The anatomy of a DQG certificate for peroxynitrous acid (HOONO), (4e, 4o)

The model geometry is planar Cs, with these bond lengths in Å: O1–O2 1.42; N–O2 1.36; N–O3 1.17; O1–H 0.97. Angles: N–O2–O1 112°, O3–N–O2 116°, H–O1–O2 98°. Dihedrals: O3–N–O2–O1 0°, N–O2–O1–H 180°. H is the Coulomb Hamiltonian of 4 electrons in the 4 natural orbitals of a ¹A′ CASSCF/def2-SVP solution, with 14 inner orbitals (12 a′, 2 a″) kept full. This finite model is defined by its integrals in double precision, and its lower bounds say nothing about the continuum.

Orbitals (Cs labels; main atomic weights):
1 (a′): σ(N–O3); O3 2p 54%, N 2p 38%
2 (a″): π(N–O3); O3 2p 60%, N 2p 38%
3 (a″): π*(N–O3); N 2p 54%, O3 2p 38%
4 (a′): σ*(N–O3); N 2p 32%, O3 2p 30%, N 2s 17%

The determinant Φ with occupations |2200⟩ lies at −279.1610 hartree. E is H's lowest singlet eigenvalue, in millihartree (mEh) from there, and −E will be called the correlation energy. Which spin and symmetry blocks of the D, Q and G conditions carry the lower bound, and which squares hold its slack?

Energy bounds are rounded outwards (lower ones down, upper ones up). The gaps and percentages that follow come from the printed numbers, except the channels' shares in Φ and Ψ, which are rounded to add up to 100%.

⟨H⟩ is linear in the one- and two-electron density matrices (the moments), so its minimum under conditions that every state obeys is a lower bound, here certified in interval arithmetic. The minimizing moments are called the optimum. With annihilators a, occupations n = a†a and their total N, ⟨B†B⟩ ≥ 0 for any linear combination B of monomials aa (D), a†a† (Q) or a†a (G). For aaa (T1) or a†aa (T2), the three-electron terms cancel in ⟨B†B + BB†⟩ ≥ 0. T2′ is ⟨B†B + CC†⟩ ≥ 0, where C is of type a†aa and B adds single annihilators to it. The moments are spin-invariant, and obey the sum rules ⟨X(N − 4)⟩ = ⟨XS_z⟩ = 0 for X = 1 or a†a. So the 4 electrons form 3 singlet and 3 triplet pairs, as do the 4 holes. The singlet operators are P(p,q) = (a_p↑a_q↓ + a_q↑a_p↓)/√2, P(p,p) = a_p↑a_p↓ and C(p,q) = (a†_p↑a_q↑ + a†_p↓a_q↓)/√2, and the triplets are represented by R(p,q) = a_p↑a_q↑ and M(p,q) = a†_p↑a_q↓. Each condition thus splits into a singlet and a triplet channel, which are matrices with a row for each operator.

Full CI (12 ¹A′ functions) gives a state Ψ with the leading weights |2200⟩ 0.9510, |2020⟩ 0.0307, |1111⟩ 0.0126, |0202⟩ 0.0047, |0022⟩ 0.0006, |2002⟩ 0.0002 and occupations 1.977, 1.924, 0.076, 0.024. Ψ proves E ≤ −88.5181 and is numerically exact, so a lower bound's gap to that is its own slack. DQG gives E ≥ −90.75 in 0.07 s, a gap of 2.2319 mEh, or 2.5% of the correlation energy.

The multipliers found write H − L = Σ w B†B, with L the bound and w ≥ 0 in mEh, up to the sum rules and the spin average. So in Φ the squares add up to −L = 90.75 mEh. These are the largest, with the leading terms of each normalized B (all such details are uncertified).
block | terms of B that annihilate Φ | its other terms | w | ⟨B†B⟩ in Φ | product
G singlet A′ | 0.90 C(1,4) + 0.39 C(2,3) + … | 0.17 C(3,2) + 0.11 C(4,1) + … | 1551 | 0.041 | 63.6
G triplet A′ | 0.87 M(1,4) + 0.47 M(2,3) + … | −0.11 M(3,2) − 0.08 M(4,1) | 632 | 0.017 | 10.7
G singlet A′ | 0.90 C(2,3) − 0.42 C(1,4) + … | 0.12 C(3,2) + 0.06 C(4,1) − 0.03 C(2,2) + 0.03 C(1,1) | 412 | 0.018 | 7.42
D singlet A′ | 0.92 P(4,4) + 0.37 P(3,3) + … | 0.09 P(2,2) + 0.07 P(1,1) | 354 | 0.013 | 4.60
That is 95% of the sum.

In Ψ they add up to the gap, and the bound would be exact if every B annihilated Ψ. These are the largest there.
block | terms of B that annihilate Φ | its other terms | w | ⟨B†B⟩ in Ψ | product
G singlet A′ | 0.90 C(1,4) + 0.39 C(2,3) + … | 0.17 C(3,2) + 0.11 C(4,1) + … | 1551 | 0.00047 | 0.729
G singlet A′ | 0.90 C(2,3) − 0.42 C(1,4) + … | 0.12 C(3,2) + 0.06 C(4,1) − 0.03 C(2,2) + 0.03 C(1,1) | 412 | 0.0013 | 0.536
G singlet A″ | 0.69 C(2,4) + 0.51 C(1,3) + 0.42 C(3,4) + … | −0.02 C(3,1) | 575 | 0.00060 | 0.345
G singlet A″ | 0.73 C(3,4) − 0.44 C(2,4) + 0.38 C(2,1) + … | 0.01 C(3,1) | 548 | 0.00045 | 0.247
That is 83% of the sum.

Each channel's share of those two sums, over all its squares before rounding, and the bound without it:
channel | rows | in Φ | in Ψ | E ≥ without it | factor on the gap
D singlet | 10 | 5% | 2% | −92.33 | ×1.71
D triplet | 6 | < 1% | 2% | −90.75 | ×1.00
Q singlet | 10 | 4% | 2% | −91.92 | ×1.52
Q triplet | 6 | < 1% | 1% | −90.75 | ×1.00
G singlet | 16 | 79% | 89% | −283.7 | ×87.5
G triplet | 16 | 12% | 4% | −93.08 | ×2.04

Without the G singlet, the optimum violates G, for example on orbitals 1 [σ(N–O3)], 2 [π(N–O3)], 3 [π*(N–O3)] and 4 [σ*(N–O3)]. Take B₁ = a†₄↓a₁↓, B₂ = a†₃↑a₂↑ and B₃ = a†₁↑a₄↑.
rounded mean of | Ψ | optimum
B₁†B₁ = n₁↓(1−n₄↓) = n₁↓ − n₁↓n₄↓ | 0.988 | 0.932
B₂†B₂ = n₂↑(1−n₃↑) = n₂↑ − n₂↑n₃↑ | 0.962 | 0.932
B₃†B₃ = (1−n₁↑)n₄↑ = n₄↑ − n₁↑n₄↑ | 0.011 | 0.068
B₁†B₂ = a†₁↓a₄↓a†₃↑a₂↑ = −a†₁↓a†₃↑a₄↓a₂↑ | 0.011 | 0.000
B₁†B₃ = a†₁↓a₄↓a†₁↑a₄↑ = a†₁↑a†₁↓a₄↓a₄↑ | −0.071 | −0.252
B₂†B₃ = a†₂↑a₃↑a†₁↑a₄↑ = −a†₁↑a†₂↑a₄↑a₃↑ | −0.043 | −0.252
For B = B₁ + B₂ + 3B₃, the last column gives ⟨B†B⟩ = 0.932 + 0.932 + 9×0.068 + 2×0.000 − 6×0.252 − 6×0.252 = −0.548, against 1.387 in Ψ.

Without the G triplet, the optimum violates G, for example on orbitals 1 [σ(N–O3)], 2 [π(N–O3)], 3 [π*(N–O3)] and 4 [σ*(N–O3)]. Take B₁ = a†₄↑a₁↓, B₂ = a†₃↑a₂↓ and B₃ = a†₁↑a₄↓.
rounded mean of | Ψ | optimum
B₁†B₁ = n₁↓(1−n₄↑) = n₁↓ − n₁↓n₄↑ | 0.9822 | 0.9816
B₂†B₂ = n₂↓(1−n₃↑) = n₂↓ − n₂↓n₃↑ | 0.9561 | 0.9551
B₃†B₃ = (1−n₁↑)n₄↓ = n₄↓ − n₁↑n₄↓ | 0.0056 | 0.0079
B₁†B₂ = a†₁↓a₄↑a†₃↑a₂↓ = −a†₁↓a†₃↑a₄↑a₂↓ | 0.0049 | 0.0046
B₁†B₃ = a†₁↓a₄↑a†₁↑a₄↓ = −a†₁↑a†₁↓a₄↓a₄↑ | 0.0708 | 0.0878
B₂†B₃ = a†₂↓a₃↑a†₁↑a₄↓ = −a†₁↑a†₂↓a₄↓a₃↑ | 0.0201 | 0.0345
For B = 2B₁ + B₂ − 20B₃, the last column gives ⟨B†B⟩ = 4×0.9816 + 0.9551 + 400×0.0079 + 4×0.0046 − 80×0.0878 − 40×0.0345 = −0.3441, against 0.6765 in Ψ.

Without the D singlet, the optimum violates D, for example on orbitals 2 [π(N–O3)], 3 [π*(N–O3)] and 4 [σ*(N–O3)]. Take B₁ = a₂↓a₂↑, B₂ = a₃↓a₃↑ and B₃ = a₄↓a₄↑.
rounded mean of | Ψ | optimum
B₁†B₁ = n₂↑n₂↓ | 0.9559 | 0.9544
B₂†B₂ = n₃↑n₃↓ | 0.0315 | 0.0376
B₃†B₃ = n₄↑n₄↓ | 0.0054 | 0.0067
B₁†B₂ = a†₂↑a†₂↓a₃↓a₃↑ | −0.1725 | −0.1820
B₁†B₃ = a†₂↑a†₂↓a₄↓a₄↑ | −0.0147 | −0.0345
B₂†B₃ = a†₃↑a†₃↓a₄↓a₄↑ | 0.0034 | −0.0025
For B = B₁ + 4B₂ + 3B₃, the last column gives ⟨B†B⟩ = 0.9544 + 16×0.0376 + 9×0.0067 − 8×0.1820 − 6×0.0345 − 24×0.0025 = −0.1067, against 0.1219 in Ψ.

Without the Q singlet, the optimum violates Q, for example on orbitals 1 [σ(N–O3)], 2 [π(N–O3)] and 3 [π*(N–O3)]. Take B₁ = a†₃↑a†₃↓, B₂ = a†₂↑a†₂↓ and B₃ = a†₁↑a†₁↓.
rounded mean of | Ψ | optimum
B₁†B₁ = (1−n₃↑)(1−n₃↓) = 1 − n₃↑ − n₃↓ + n₃↑n₃↓ | 0.9559 | 0.9551
B₂†B₂ = (1−n₂↑)(1−n₂↓) = 1 − n₂↑ − n₂↓ + n₂↑n₂↓ | 0.0315 | 0.0362
B₃†B₃ = (1−n₁↑)(1−n₁↓) = 1 − n₁↑ − n₁↓ + n₁↑n₁↓ | 0.0054 | 0.0068
B₁†B₂ = a₃↓a₃↑a†₂↑a†₂↓ = a†₂↑a†₂↓a₃↓a₃↑ | −0.1725 | −0.1818
B₁†B₃ = a₃↓a₃↑a†₁↑a†₁↓ = a†₁↑a†₁↓a₃↓a₃↑ | −0.0117 | −0.0293
B₂†B₃ = a₂↓a₂↑a†₁↑a†₁↓ = a†₁↑a†₁↓a₂↓a₂↑ | 0.0031 | −0.0028
For B = B₁ + 4B₂ + 3B₃, the last column gives ⟨B†B⟩ = 0.9551 + 16×0.0362 + 9×0.0068 − 8×0.1818 − 6×0.0293 − 24×0.0028 = −0.1019, against 0.1327 in Ψ.

Dropping a single symmetry block of G gives these lower bounds, and factors on the gap.
symmetry | rows | singlet | triplet
A′ | 8 | −283.7 (×87.5) | −93.08 (×2.04)
A″ | 8 | −96.12 (×3.41) | −90.75 (×1.00)

Adding three-index channels to DQG, one at a time:
added | rows | E ≥ | gap closed | seconds
T1 doublet | 20 | −89.559 | 53% | 0.08
T1 quartet | 4 | −90.75 | 0% | 0.07
T2′ doublet | 68 | −88.5932 | 97% | 0.1
T2′ quartet | 24 | −89.559 | 53% | 0.08
all four | 116 | −88.5918 | 97% | 0.2